The spin of four strongly repelling electrons on a seven-dot piece of the triangular lattice

The dots, with one orbital each, lie on a triangular grid:

           1
 2   3   4
   5   6   7

The 10 nearest-neighbour bonds are 2–3–4, 5–6–7, 1–4, 2–5, 3–5, 3–6, 4–6 and 4–7. The Hamiltonian is H = −t Σ hᵢⱼ + U Σ nᵢ↑nᵢ↓, where hᵢⱼ = Σσ (c†ᵢσ cⱼσ + h.c.) hops along a bond. Here t = −1, so energies are in units of |t|.

This finite Hubbard model holds four electrons, and E(S) is its lowest energy with total spin S. Which spin does the ground state have at large U, and from which U on can that be proved?

Each U that suffices for the proof is rounded up, as are bounds marked ≤, and any U up to which a trial state wins is rounded down. Ratios and percentages come from the printed numbers.

The one-electron levels are −1.8981, −1.7352, −0.7252, −0.5870, 0.3166, 1.3918 and 3.2370. The fully polarized state fills the lowest four, for an energy of −4.9455 at any U. Let T be the hopping, P project on states with no doubly occupied dot, and Q = 1 − P. At U = ∞ only PTP is left.

S | multiplets in P | in Q | lowest of T | lowest of PTP
0 | 70 | 126 | −7.2666 | −4.8386
1 | 105 | 105 | −6.2566 | −4.8743
2 | 35 | 0 | −4.9455 | −4.9455

The quintet wins at U = ∞, and since that state feels no repulsion, its energy E* ≈ −4.9455 is an upper bound at every U. For another spin, let γ be the height of PTP above E*, and κ the depth of T below E*, so that Q(H − E*)Q ≥ U − κ. With B = QTP, the Schur complement shows that this spin lies above E* once U > κ + ‖B(PTP − E*)⁻¹B†‖, and more crudely once U > κ + ‖B‖²/γ. For S = 0 the crude value is about 2.3211 + 20.61/0.1069. Keeping all of QHQ gives the exact U at which the spin passes E*. Each value is rounded up and verified (0.07 s in all), and covers every larger U.

S | κ | γ | ‖B‖² | U that suffices: crude | with the resolvent | with all of QHQ
0 | 2.3211 | 0.1069 | 20.61 | 196 | 46.6 | 41.8
1 | 1.3111 | 0.0712 | 15.18 | 215 | 38.7 | 34.7

So the ground state is a quintet for every U ≥ 41.8. The crude test asks for 5.1 times that, and the resolvent for 1.11 times. The limit is set by S = 0, although S = 1 comes closer at U = ∞. Trial states show where full polarization fails. Moving the top electron to the lowest orbital with its spin reversed gains 1.3111, and costs U times the double occupancy Σ⟨nᵢ↑⟩⟨nᵢ↓⟩ = 0.316×0.096 + 0.187×0.062 + 0.661×0.318 + 0.550×0.347 + 0.593×0.008 + 0.458×0.020 + 0.236×0.148 ≈ 0.492. A Gutzwiller factor g on the doubly occupied amplitudes trades one for the other.

g | ⟨T⟩ − E* ≤ | double occupancy ≤ | beats E* for U <
1 | −1.3111 | 0.49208 | 2.66
0.7 | −1.1518 | 0.32191 | 3.57
0.5 | −0.7857 | 0.19498 | 4.02
0.3 | −0.1346 | 0.08020 | 1.67
0.2 | 0.2971 | 0.03731 | never

The best state with one reversed spin beats E* up to U = 34.6, and one with S = 0 up to 41.7. The threshold for full polarization therefore lies between 41.7 and 41.8. The table's best Gutzwiller state gets to 10% of the latter. Uncertified values of E(S) − E*, for the spins that depend on U, are:

U | S = 0 | S = 1
1 | −1.750 | −0.913
2 | −1.343 | −0.679
5 | −0.699 | −0.349
10 | −0.329 | −0.162
20 | −0.115 | −0.050
50 | 0.018 | 0.022
100 | 0.062 | 0.046

Other electron numbers N < 7 go the same way. Near ties at U = ∞ are left undecided.

N | E* | other S | κ | γ | ‖B‖² | U with the resolvent | with all of QHQ
2 | −3.6333 (S = 1) | 0 | 0.1629 | 0.2622 | 13.71 | 4.68 | 0.89
3 | −4.3887 (S = 1/2) | 3/2 | −0.0302 | 0.0302 | 0.00 | 0 | 0
5 | −4.6289 (S = 5/2) | 1/2 | 3.3629 | 0.1130 | 20.94 | 44.7 | 39.4
5 | the same | 3/2 | 2.2147 | 0.0148 | 15.02 | 191 | 187
6 | −3.237 (S = 2 or 3, within 0.01) | – | – | – | – | – | –